Band bottom of a rectangular array of antidots with plane group pg

A particle in the infinite continuum has H = −∇²/(4π²) + V. The cell is spanned by perpendicular vectors of lengths 1 and 1.25. With centres in fractional coordinates, V = 0.6 in squares of side 0.32 (parallel to the axes) centred at (0, 0.15) and (0, 0.65); V = 0.3 in squares of side 0.22 (parallel to the axes) centred at (0.45, 0.95) and (0.55, 0.45); and V = 0 elsewhere. Bound its least energy E₀.

Bounds are rounded outwards (lower ones down, upper ones up), and each term in a sum's upper bound is rounded up. Percentage widths come from the printed numbers.

The squares fill f = 2×0.32²/1.25 ≈ 0.16384 and 2×0.22²/1.25 ≈ 0.07744 of the cell. So ⟨V⟩ ≈ 0.121536, its variance is σ² ≈ 0.05118, and 0 ≤ E₀ ≤ 0.1216. Wave vectors are listed in the reciprocal basis, so exp(2πi G·r) is periodic for integers G = (h, j), and |G|² = h² + 0.64j². The ground state is periodic, and every wave but the constant has kinetic energy t = |G|² ≥ 0.64. Temple's bound is ⟨V⟩ − σ²/(0.64 − ⟨V⟩) ≥ 0.0228. Capping all those t at 0.64 lowers H to 0.64 + V minus 0.64 times the projector on the constant. So E is a lower bound if 0.64 + V − E is positive, with harmonic mean at least 0.64. At E = 0.0709 that mean is 1/(0.16384/1.1691 + 0.07744/0.8691 + 0.75872/0.5691) ≈ 0.64003.

The Fourier coefficients are V(G) = Σ V f F S, where F is the product of sin x/x at x = π × side × each Cartesian component of G, and S is the mean of exp(−2πi G·r) over the centres. Let w sum |V(G)|² over a set of equivalent G, so that by Parseval the w total σ². Among the first shells, it vanishes for (0, 1) and (0, 3). Off the constant, H ≥ t, so by the Schur complement any E below 0.64 with Σ w/(t − E) ≤ ⟨V⟩ − E is a lower bound. Try E = 0.1019, with F and w calculated from unrounded values:

G | count | t | F | S | w | w/(t − 0.1019) ≤
(1, 0) | 2 | 1 | 0.840, 0.922 | 1, −0.951 | 0.007734 | 0.00862
(1, 1) | 4 | 1.64 | 0.752, 0.876 | 0, 0.095 − 0.294i | 0.000158 | 0.00011
(0, 2) | 2 | 2.56 | 0.621, 0.808 | −0.309 − 0.951i, 0.809 + 0.588i | 0.004454 | 0.00182
(1, 2) | 4 | 3.56 | 0.522, 0.745 | −0.309 − 0.951i, −0.769 − 0.559i | 0.01708 | 0.00494
(2, 0) | 2 | 4 | 0.450, 0.711 | 1, 0.809 | 0.006634 | 0.00171
(2, 1) | 4 | 4.64 | 0.403, 0.675 | 0, −0.182 + 0.559i | 0.000340 | 0.00008

The remaining 0.01478, or 29% of σ², has t ≥ 6.56 and adds at most 0.00229. The total, 0.01957, is under ⟨V⟩ − E ≥ 0.01963, so E₀ ≥ 0.1019, which beats 0.0709.

Now keep all waves below t = Λ, and write [g] for a function's matrix in them. Schur's bound subtracts ([V²] − [V]²)/(Λ − E) from [V]. Capping the kinetic energy at Λ replaces [V] by [1/(Λ + V − E)]⁻¹ − Λ + E, since a positive g is at least [1/g]⁻¹. Either way, E is a lower bound if t plus that matrix has no eigenvalue below E.

waves | Λ | Ritz (upper) | Schur | capped | width/(⟨V⟩ − E₀) | time
1 | 0.640 | 0.122 | 0.036 | 0.070 | 356% | 5 ms
9 | 2.56 | 0.115 | 0.098 | 0.100 | 103% | 5 ms
23 | 6.56 | 0.1075 | 0.1055 | 0.1055 | 14% | 7 ms
71 | 18.6 | 0.10714 | 0.10661 | 0.10662 | 3.6% | 25 ms
199 | 51.6 | 0.10698 | 0.10687 | 0.10687 | 0.75% | 0.2 s
603 | 153 | 0.106946 | 0.106925 | 0.106925 | 0.14% | 3.3 s

So 0.106925 ≤ E₀ ≤ 0.106946. From 71 waves on, the width falls about as Λ^−1.5. The Ritz state has kinetic energy 0.013, and 12% and 8.3% of its weight in the two sets of squares, which fill 16% and 7.7%.

Second-order perturbation theory has Σw/t ≈ 0.00773 + 0.00010 + 0.00174 + 0.00480 + 0.00166 + 0.00007, plus at most 0.00226. Its energy, in [0.1031, 0.1055], is provably too low.

At other strengths:

V scaled by | ⟨V⟩ | capped, one wave | E₀ from 199 waves
−1 | −0.1215 | −0.2457 | [−0.14093, −0.14077]
0.25 | 0.0304 | 0.0259 | [0.02936, 0.02938]
1 | 0.1215 | 0.0709 | [0.10687, 0.10698]
4 | 0.4861 | 0.1208 | [0.3192, 0.3205]